Effective mass along ∇z from the ground state's density, in a tetragonal lattice with space group P4

In the infinite continuum, H = −∇² + (∇²√ρ)/√ρ has ground state √ρ, where

ρ = 1 + 0.15 C₁ + 0.25 C₂ − 0.15 C₃
C₁ = sin z
C₂ = cos x cos z + cos y cos z
C₃ = cos(2x − y) + cos(x + 2y)

The coordinates are the phases of the reciprocal basis vectors, in which ∇² = ∂x² + ∂y² + 1.5∂z². For small k along ∇z the lowest band is φ|k|². Bound φ = m/m*, which is also a mean-field condensate's superfluid fraction at this density.

Bounds are rounded outwards (lower ones down, upper ones up). Percentages come from the printed numbers.

For periodic u, the state √ρ exp(iκ(z + u)) has energy κ²J, where J = ⟨ρ|∇(z + u)|²⟩ is a mean over the cell. The best u is exact to order κ², so φ = min J/1.5. Subdividing the cell proves 0.17 ≤ ρ ≤ 1.83, so φ ≥ 0.17. By Cauchy–Schwarz, any conserved current also gives a lower bound. A uniform one gives φ ≥ 1/⟨1/ρ⟩ ≥ 0.92, and straight streamlines (Leggett) the mean of each line's harmonic mean, φ ≥ 0.95. At fixed z, ρ averages to 1 + 0.15 sin z, so the best u(z) gives the harmonic mean of that, φ ≤ 0.989.

Any u has a residual r = ∇·ρ∇(z + u), and correcting it would lower J by exactly ⟨r (−∇·ρ∇)⁻¹ r⟩. Replacing ρ there by its extremes puts the minimum between J − R/0.17 and J − R/1.83, where R = ⟨r (−∇²)⁻¹ r⟩. These twelve waves are needed, with −∇²f = tf:

wave | t | mean square
f₁ = cos z | 1.5 | 1/2
f₂ = cos x sin z + cos y sin z | 2.5 | 1/2
f₃ = cos x + cos y | 1 | 1
f₄ = cos x cos y sin z | 3.5 | 1/8
f₅ = cos 2x sin z + cos 2y sin z | 5.5 | 1/2
f₆ = sin 2z | 6 | 1/2
f₇ = cos(2x − y) cos z + cos(x + 2y) cos z | 6.5 | 1/2
f₈ = cos x cos 2z + cos y cos 2z | 7 | 1/2
f₉ = cos x cos y sin 2z | 8 | 1/8
f₁₀ = cos 2x cos 2y sin z | 9.5 | 1/8
f₁₁ = cos 2x sin 2z + cos 2y sin 2z | 10 | 1/2
f₁₂ = cos(3x − y) sin z + cos(x + 3y) sin z | 11.5 | 1/2

∇z·∇C₁ = 1.5 f₁, ∇z·∇C₂ = −1.5 f₂ and ∇z·∇C₃ = 0. So u = 0 has r = 0.225 f₁ − 0.375 f₂ and R = 0.225²×(1/2)/1.5 + 0.375²×(1/2)/2.5 ≈ 0.04500, giving 0.823 ≤ φ ≤ 0.984, which gains nothing from below. Next vary u in f₁ and f₂.

−∇·(C₁∇f₁) = (3/2) f₆
−∇·(C₂∇f₁) = (3/2) f₈
−∇·(C₃∇f₁) = (3/2) f₇
−∇·(C₁∇f₂) = (1/2) f₃ − 2 f₈
−∇·(C₂∇f₂) = (3/2) f₆ + 4 f₉ + (5/4) f₁₁
−∇·(C₃∇f₂) = (1/2) f₄ + (3/4) f₅ + (7/2) f₁₀ + (9/4) f₁₂

With coefficients c₁ and c₂, J = 1.5 − 0.225 c₁ + 0.375 c₂ + 0.75 c₁² + 1.25 c₂². Near its minimum, u = 0.15 f₁ − 0.15 f₂ has J ≈ 1.45500 and
r = 0.01125 f₃ − 0.01125 f₄ − 0.016875 f₅ + 0.0225 f₆ + 0.03375 f₇ − 0.10125 f₈ + 0.15 f₉ − 0.07875 f₁₀ + 0.046875 f₁₁ − 0.050625 f₁₂.
Then R ≈ 0.00167 (its largest parts being 44% from f₈, 21% from f₉ and 7.6% from f₃), so 0.9634 ≤ φ ≤ 0.9694. The best u has the symmetry of ∇z·∇ρ, and all such waves up to a cutoff give:

symmetrized waves in u | J/1.5 ≤ | φ ≥ | φ ≤ | width/(1 − φ) | time
6 with t ≤ 2.5 | 0.9700 | 0.9637 | 0.9694 | 18% | 1 ms
15 with t ≤ 6 | 0.9699 | 0.9640 | 0.9694 | 17% | 10 ms
37 with t ≤ 11 | 0.96890 | 0.96808 | 0.96883 | 2.4% | 1 ms
83 with t ≤ 19.5 | 0.968741 | 0.968681 | 0.968736 | 0.18% | 10 ms
185 with t ≤ 35 | 0.9687274 | 0.9687215 | 0.9687269 | 0.017% | 18 ms
410 with t ≤ 60 | 0.96872584 | 0.96872535 | 0.96872579 | 0.0014% | 26 ms

So 1.03228386 ≤ m*/m ≤ 1.03228434. Second order in ρ − 1 gives 1 − 0.04500/1.5, which is provably too high, by about 4.1% of 1 − φ. Along ∇x, φ lies in [0.9816, 0.9817], so that direction is lighter.

Changing the modulation gives:

ρ | second order | certified φ
1 + 0.075 C₁ + 0.125 C₂ − 0.075 C₃ | 0.9925 | [0.9924, 0.9925]
1 + 0.25 C₂ − 0.15 C₃ | 0.9813 | [0.9805, 0.9806]
1 + 0.15 C₁ − 0.15 C₃ | 0.9888 | [0.9886, 0.9887]
1 + 0.15 C₁ + 0.25 C₂ | 0.9700 | [0.9690, 0.9691]